Bosons in a Landau level at ν = 6 with V₀, V₂, V₄ and V₆ repulsion: bounds in the thermodynamic limit

Bosons are restricted to a Landau level of the infinite plane, at filling ν = 6. Pairs of relative angular momentum m have the energies V₀ = 1, V₂ = 0.6, V₄ = 0.4 and V₆ = 0.2, and the others none. The magnetic length is 1. Bound e, the least energy per particle of a translation-invariant state.

Bounds are rounded outwards (lower ones down, upper ones up). Gaps come from the printed numbers.

Uncorrelated bosons have e₀ = 2ν Σ V_m = 26.4. A condensate with one vortex per cell has e = ν Σ_G u(G) over the reciprocal lattice, with u = Σ V_m L_m(G²) exp(−G²/2) = (11/5 − 4 G² + 3 G⁴ − (14/15) G⁶ + (17/120) G⁸ − (1/100) G¹⁰ + (1/3600) G¹²) exp(−G²/2). Averaged over translations, these bound e from above. Each u is taken at the unrounded G, and r collects the further shells and the rounding.
Triangular, G ≈ 0, 2.69, 4.67, 5.39: 6·[2.2 + 6·0.177 + 6·0.0787 + 6·0.0201 + r] ≤ 23.14, with r ≈ 0.001.
Square, G ≈ 0, 2.51, 3.54, 5.01: 6·[2.2 + 4·0.171 + 4·0.124 + 4·0.0461 + r] ≤ 21.91, with r ≈ 0.087.
Rectangular of aspect 4.75 (the best of 32 further shapes), G ≈ 0, 1.15, 2.30, 3.45: 6·[2.2 + 2·0.203 + 2·0.172 + 2·0.130 + r] ≤ 20.95, with r ≈ 0.281.

The pair projector on m has the Fourier transform 4π L_m(q²) exp(−q²/2), with Laguerre's L_m. A positive-definite interaction costs at least its Hartree energy less its self-energy, which for that projector is ν − (−1)^m per particle. Pairs with odd m don't occur, so their energies can be changed freely, and the others can be lowered. So use any pair energies w_m with w_m ≤ V_m for even m and P(x) = Σ w_m L_m(x) ≥ 0 for x = q² ≥ 0. Then e ≥ 5 Σ_even w_m + 7 Σ_odd w_m.
With w₀, …, w₃ = 1, 0.31, 0.6, 0, Σ w_m L_m(x) = 1.91 − 1.51 x + 0.6 x²/2!. An exact root count shows P ≥ 0, with a local minimum of 0.0099 at q ≈ 1.59. So e ≥ 5·1.6 + 7·0.31 ≥ 10.17.
With w₀, …, w₉ = 1, 0.569, 0.575, 0.35, 0.327, 0.261, 0.2, 0.073, 0, −0.009, Σ w_m L_m(x) = 3.346 − 7.012 x + 10.406 x²/2! − 10.067 x³/3! + 6.053 x⁴/4! − 1.86 x⁵/5! − 0.045 x⁶/6! + 0.251 x⁷/7! − 0.081 x⁸/8! + 0.009 x⁹/9!. An exact root count shows P ≥ 0, with local minima of 4.1×10⁻⁵ at q ≈ 1.14, 0.0010 at q ≈ 2.25, 0.17 at q ≈ 3.70 and 444 at q ≈ 5.41. So e ≥ 5·2.102 + 7·1.244 ≥ 19.21.

The table gives the best such bound, with w_m to six places, as more m are used, so its rows are separate certificates that can beat the more coarsely rounded working above. It also describes the dual optimum (uncertified): the rings where P = 0, which carry all its structure factor, and its pairs per particle in each channel, which would be 12 without correlations.
m ≤ | e ≥ | gap | first rings, q | pairs, m = 0, 2, … | time
1 | 5.00 | 293% | – | 5.00 | 0.1 s
3 | 10.21 | 197% | 1.59 | 9.58, 1.06 | 0.4 s
5 | 14.58 | 117% | 1.28, 2.76 | 13.8, 0, 2.01 | 0.6 s
7 | 18.40 | 47% | 1.14, 2.31, 3.96 | 16.7, 1.17, 0, 5.10 | 0.6 s
9 | 19.23 | 32% | 1.14, 2.25, 3.71 | 17.3, 0, 0, 9.89 | 0.6 s
13 | 19.28 | 31% | 1.14, 2.25, 3.63 | 17.2, 0, 0, 10.3 | 0.8 s
21 | 19.30 | 30% | 1.14, 2.25, 3.59 | 17.2, 0, 0, 10.5 | 1 s
33 | 19.31 | 30% | 1.14, 2.25, 3.58 | 17.2, 0, 0, 10.7 | 2 s
So 19.31 ≤ e ≤ 20.95, with the lower bound from the row m ≤ 33, whose own certificate isn't printed. Gaps are shares of e₀ − 20.95 = 5.45, and include the trial state's error.

Other fillings, with m ≤ 21:
ν | e ≥ | e ≤ | best state tried
2/3 | 1.40 | 2.33 | rectangular of aspect 4.75
3/2 | 4.19 | 5.24 | rectangular of aspect 4.75
3 | 9.23 | 10.48 | rectangular of aspect 4.75
20 | 66.31 | 69.83 | rectangular of aspect 4.75